Bazley's bounds for two electrons on a sphere, with truncated Coulomb repulsion

Two electrons on the surface of a sphere in ℝ³ have H = −½(∇₁² + ∇₂²) + V, with V = 5/(1 + r) along the chord r, for unit radius. E is the second level of symmetry ¹Fᵉ, whose states are functions of r times (ζ₁z₂ − ζ₂z₁)(ζ₁² − ζ₂²), with ζ = x + iy.

Bounds are rounded outwards (lower ones down, upper ones up). Gaps come from the printed numbers.

Write the state as f(r) times the free state with orbital momenta 1 and 3. On f, H = 7 + K + V, and means ⟨…⟩ have the weight r⁵(4 − r²)² on [0, 2]. Here Krᵏ = ¼k(k + 10) rᵏ − k(k + 4) rᵏ⁻², so Kr² = −12 + 6r² and Kr⁴ = −32r² + 14r⁴. ⟨Krᵏ⟩ = 0 and ⟨r⟩ = 320/231 give ⟨r²⟩ = 2, ⟨r³⟩ = 1280/429, ⟨r⁴⟩ = 32/7, ⟨r⁵⟩ = 1024/143, ⟨r⁶⟩ = 80/7, ⟨r⁷⟩ = 4096/221, ⟨r⁸⟩ = 640/21 and ⟨r⁹⟩ = 16384/323.

K has eigenfunctions f₀ = 1, f₁ = 1 − (1/2)r² and f₂ = 1 − (7/6)r² + (7/24)r⁴, at 0, 6 and 14, and ⟨f₁²⟩ = ⟨1 − r² + (1/4)r⁴⟩ = 1 − 2 + 8/7 = 1/7 and ⟨f₂²⟩ = ⟨1 − (7/3)r² + (35/18)r⁴ − (49/72)r⁶ + (49/576)r⁸⟩ = 1 − 14/3 + 80/9 − 70/9 + 70/27 = 1/27. If P projects on the first n, Schwarz's inequality gives Bazley's V ≥ P(PV⁻¹P)⁻¹P. K plus this smaller operator is an n × n matrix with all other levels untouched, so its levels are lower bounds. V⁻¹ = (1 + r)/5 needs
⟨f₀|1 + r|f₀⟩ = ⟨1 + r⟩ = 1 + 320/231 = 551/231
⟨f₀|1 + r|f₁⟩ = ⟨1 + r − (1/2)r² − (1/2)r³⟩ = 1 + 320/231 − 1 − 640/429 = −320/3003
⟨f₁|1 + r|f₁⟩ = ⟨1 + r − r² − r³ + (1/4)r⁴ + (1/4)r⁵⟩ = 335/1001
⟨f₀|1 + r|f₂⟩ = ⟨1 + r − (7/6)r² − (7/6)r³ + (7/24)r⁴ + (7/24)r⁵⟩ = −64/9009
⟨f₁|1 + r|f₂⟩ = ⟨1 + r − (5/3)r² − (5/3)r³ + (7/8)r⁴ + (7/8)r⁵ − (7/48)r⁶ − (7/48)r⁷⟩ = −3776/153153
⟨f₂|1 + r|f₂⟩ = ⟨1 + r − (7/3)r² − (7/3)r³ + (35/18)r⁴ + (35/18)r⁵ − (49/72)r⁶ − (49/72)r⁷ + (49/576)r⁸ + (49/576)r⁹⟩ = 750523/8729721.
Normalized, V⁻¹ ≈ [[0.4771, −0.05639, −0.007383], [−0.05639, 0.4685, −0.06779], [−0.007383, −0.06779, 0.4643]], which is inverted before rounding.
For n = 2, inverting and adding K gives [[2.126, 0.256], [0.256, 8.165]], with second eigenvalue 5.1455 + √(3.0195² + 0.256²) ≈ 8.176 < 14, so E − 7 ≥ 8.175.
For n = 3, inverting and adding K gives [[2.129, 0.267, 0.073], [0.267, 8.214, 0.328], [0.073, 0.328, 16.203]], with second eigenvalue 8.212 < 24, so E − 7 ≥ 8.211.

Rayleigh–Ritz in the same functions gives upper bounds. Here are the bounds on E − 7, with gaps relative to V's shift of this level, about 2.22.
n | lower | upper | gap
2 | 8.175 | 8.232 | 2.6%
3 | 8.2118 | 8.2164 | 0.21%
4 | 8.21502 | 8.21587 | 0.038%
8 | 8.215782 | 8.215794 | 0.00054%
16 | 8.215792677 | 8.215792768 | 4.1×10⁻⁶%
32 | 8.21579276602 | 8.21579276653 | 2.3×10⁻⁸%
Altogether 15.21579276602 ≤ E ≤ 15.21579276653.